Relaxation rate of a birth–death process with inflow

A count n = 0, 1, 2, … rises by one at rate b(n) = 16 (inflow) and falls by one at rate d(n) = n + 0.2n(n − 1) (decay + pairwise competition). Bound the generator's gap Δ, with no cut-off on n.

Bounds are rounded outwards (lower ones down, upper ones up), and the constant B in Hardy's inequality is rounded up. Percentages come from the printed bounds.

For any observable f, the differences f(n+1) − f(n) decay under a tridiagonal matrix whose row n is −d(n), a(n) = b(n) + d(n+1), −b(n+1). Constants drop out, so its lowest level is Δ. A positive trial vector with successive ratios v(n) gives Chen's Barta-type bound Δ ≥ inf κ(n), κ = a(n) − d(n)/v(n−1) − b(n+1)v(n).
With v = 1, κ = 0.4n + 1, and runs 1, 1.4, 1.8, 2.2, 2.6, 3, …. Its least value is at n = 0, so Δ ≥ 1.

From π(n+1)/π(n) = b(n)/d(n+1), the equilibrium π runs 0.000076, 0.0012, 0.0081, 0.031, 0.077, 0.136, 0.182, 0.189, 0.158, 0.108, 0.062, 0.030, 0.012, 0.0045, …, with median 7. Hardy's inequality gives Δ ≥ 1/(4B), where B is the largest product of a tail's probability and the resistance Σ1/(πb) between it and the median. From the unrounded π, the largest on each side are 0.253 × 0.801 for n ≤ 5 and 0.218 × 0.727 for n ≥ 9. So Δ ≥ 1/(4 × 0.203) ≥ 1.23.

To force κ ≥ x, take p(n) = b(n+1)v(n) from the pivots p(n) = a(n) − x − b(n)d(n)/p(n−1):
n | b | d | a | p at x = 3.57, rounded down | at 3.59, up
0 | 16 | 0 | 17 | 13.43 | 13.41
1 | 16 | 1 | 18.4 | 13.63 | 13.62
2 | 16 | 2.4 | 20.2 | 13.81 | 13.8
3 | 16 | 4.2 | 22.4 | 13.96 | 13.95
4 | 16 | 6.4 | 25 | 14.09 | 14.07
5 | 16 | 9 | 28 | 14.2 | 14.18
6 | 16 | 12 | 31.4 | 14.3 | 14.27
7 | 16 | 15.4 | 35.2 | 14.39 | 14.35
8 | 16 | 19.2 | 39.4 | 14.48 | 14.41
9 | 16 | 23.4 | 44 | 14.57 | 14.43
10 | 16 | 28 | 49 | 14.68 | 14.37
11 | 16 | 33 | 54.4 | 14.86 | 14.07
12 | 16 | 38.4 | 60.2 | 15.28 | 12.95
13 | 16 | 44.2 | 66.4 | 16.54 | 8.2
14 | 16 | 50.4 | 73 | – | −28.93
As p(13) ≥ b(14), continue with v = 1. Then κ(14 + j) − 3.57 ≥ 0.4j + 3.03 ≥ 0, so Δ ≥ 3.57. The pivot −28.93 shows that a finite block has a level at or below 3.59, so Δ ≤ 3.59.

The same two tests, with x optimized:
pivots kept | tail v | Δ ≥ | Δ ≤ | width over the best upper bound | seconds
3 | 1 | 1.74 | 11.3 | 267% | 0.03
5 | 1 | 2.41 | 7.91 | 154% | 0.02
8 | 1 | 3.20 | 4.95 | 49% | 0.03
11 | 1 | 3.534 | 3.81 | 7.7% | 0.02
14 | 1 | 3.5774 | 3.592 | 0.41% | 0.03
16 | 1 | 3.57893 | 3.57994 | 0.028% | 0.03
19 | 1 | 3.57903 | 3.57905 | <0.001% | 0.03

So 3.57903 ≤ Δ ≤ 3.57905, a width of under 0.001% of the upper bound. Hardy reaches 34% of that bound, and v = 1 reaches 28%. The test function n has ⟨b⟩/Var n ≈ 16.0/4.35, about 1.03 times that bound (uncertified).